A strict-correlation bound on the ground state of four electrons hopping on 10 sites of a square lattice

A finite lattice model has four spin-polarized electrons, at most one per site. The sites are A (3,0), B (3,1), C (0,2), D (1,2), E (2,2), F (3,2), G (4,2), H (0,3), J (1,3), K (2,3):

        A
        B
  C D E F G
  H J K

The Coulomb pair energy 120/r is rounded to w = 120, 85, 60, 54, 42, 40, 38, 33, 30, 29, 28 at squared distances r² = 1, 2, 4, 5, 8, 9, 10, 13, 16, 17, 18. With n_i counting the particles on site i, the Hamiltonian is Ĥ = T + W, where W is the total repulsion and T hops with amplitude −t = −30 along the bonds AB, BF, CD, CH, DE, DJ, EF, EK, FG, HJ, JK. E₀ is its lowest eigenvalue.

Bounds are rounded outwards (lower ones down, upper ones up). Gaps come from the printed numbers.

The pair energies are
    B  C   D   E   F   G   H   J   K
A 120 33  42  54  60  54  28  33  38
B     38  54  85 120  85  33  42  54
C        120  60  40  30 120  85  54
D            120  60  40  85 120  85
E                120  60  54  85 120
F                    120  38  54  85
G                         29  38  54
H                            120  60
J                                120

Upper bounds. Without hopping, a best configuration (list of occupied sites) is ACGK, with repulsion 33 + 54 + 38 + 30 + 54 + 54 = 263, so E₀ ≤ 263. A trial vector from diagonalizing 210 states gives E₀ ≤ 151.02, with ⟨n⟩ = A 0.84, B 0.17, C 0.48, D 0.13, E 0.22, F 0.23, G 0.76, H 0.45, J 0.24, K 0.48. Gaps are relative to the 111.98 that hopping gains.

Lower bounds. For any potential u, Ĥ = (T + Σ u_i n_i) + (W − Σ u_i n_i). The first part describes free fermions, and is at least the sum of its lowest filled levels, which are rounded down here. The second is classical, and is at least its minimum over the 210 configurations.
1. Take u = 0. The filled levels sum to −75.37 − 53.35 − 30.00 − 19.05 = −177.77. The classical minimum is 263, at ACGK (tied with AGHK). So E₀ ≥ 85.23 (gap 59%).
2. Take the mean field of the trial occupations, Σ_{j≠i} w_ij ⟨n_j⟩, rounded and shifted: u = (0, 141, 48, 134, 133, 139, 21, 51, 116, 74). The filled levels sum to −6.48 + 6.81 + 13.08 + 47.61 = 61.02. The classical minimum is 450 − 530 = −80, at BDFJ. So E₀ ≥ −18.98 (gap 152%).
3. Maximize over u, which is Kohn–Sham theory with the strictly correlated functional, and round: u = (5, 57, 0, 50, 55, 44, 5, 0, 42, 39). The filled levels sum to −48.42 − 22.99 − 6.85 − 0.77 = −79.03. The classical minimum is 305 − 91 = 214, at ACFJ (tied with 9 others). So E₀ ≥ 134.97 (gap 14%).

Before u is rounded, mixtures of the free ground states and of the classical minima share one density, A 0.79, B 0.21, C 0.50, D 0.17, E 0.26, F 0.31, G 0.69, H 0.43, J 0.28, K 0.37 (uncertified; rounding makes them total 4.01). The determinant of the filled levels is itself a trial state, with energy at most 156.8. The gap of 16.05 has two sources: the trial vector lies 3.93 above step 3's sum of levels and 12.12 above its classical minimum. Eight of the vector's likeliest configurations are
configuration | repulsion W | Σu | W − Σu above its minimum | probability
ACGK | 33 + 54 + 38 + 30 + 54 + 54 = 263 | 49 | 0 | 0.137
AGHK | 54 + 28 + 38 + 29 + 54 + 60 = 263 | 49 | 0 | 0.126
AEGH | 54 + 54 + 28 + 60 + 54 + 29 = 279 | 65 | 0 | 0.075
ACGJ | 33 + 54 + 33 + 30 + 85 + 38 = 273 | 52 | 7 | 0.073
ACEG | 33 + 54 + 54 + 60 + 30 + 60 = 291 | 65 | 12 | 0.060
ACFK | 33 + 60 + 38 + 40 + 54 + 85 = 310 | 88 | 8 | 0.043
AGHJ | 54 + 28 + 33 + 29 + 38 + 120 = 302 | 52 | 36 | 0.043
AFHK | 60 + 28 + 38 + 38 + 85 + 60 = 309 | 88 | 7 | 0.040

Changing the hopping, with u optimized anew and each gap relative to that hopping's gain:
t | E₀ ≥, with u = 0 | E₀ ≥, best u | E₀ ≤ | gap
2 | 251.1 | 259.82 | 260.35 | 20%
8 | 215.5 | 240.93 | 245.72 | 28%
20 | 144.4 | 186.60 | 198.78 | 19%
30 | 85.2 | 134.97 | 151.02 | 14%
80 | −211.1 | −145.92 | −122.59 | 6.1%
200 | −922.1 | −846.50 | −820.87 | 2.4%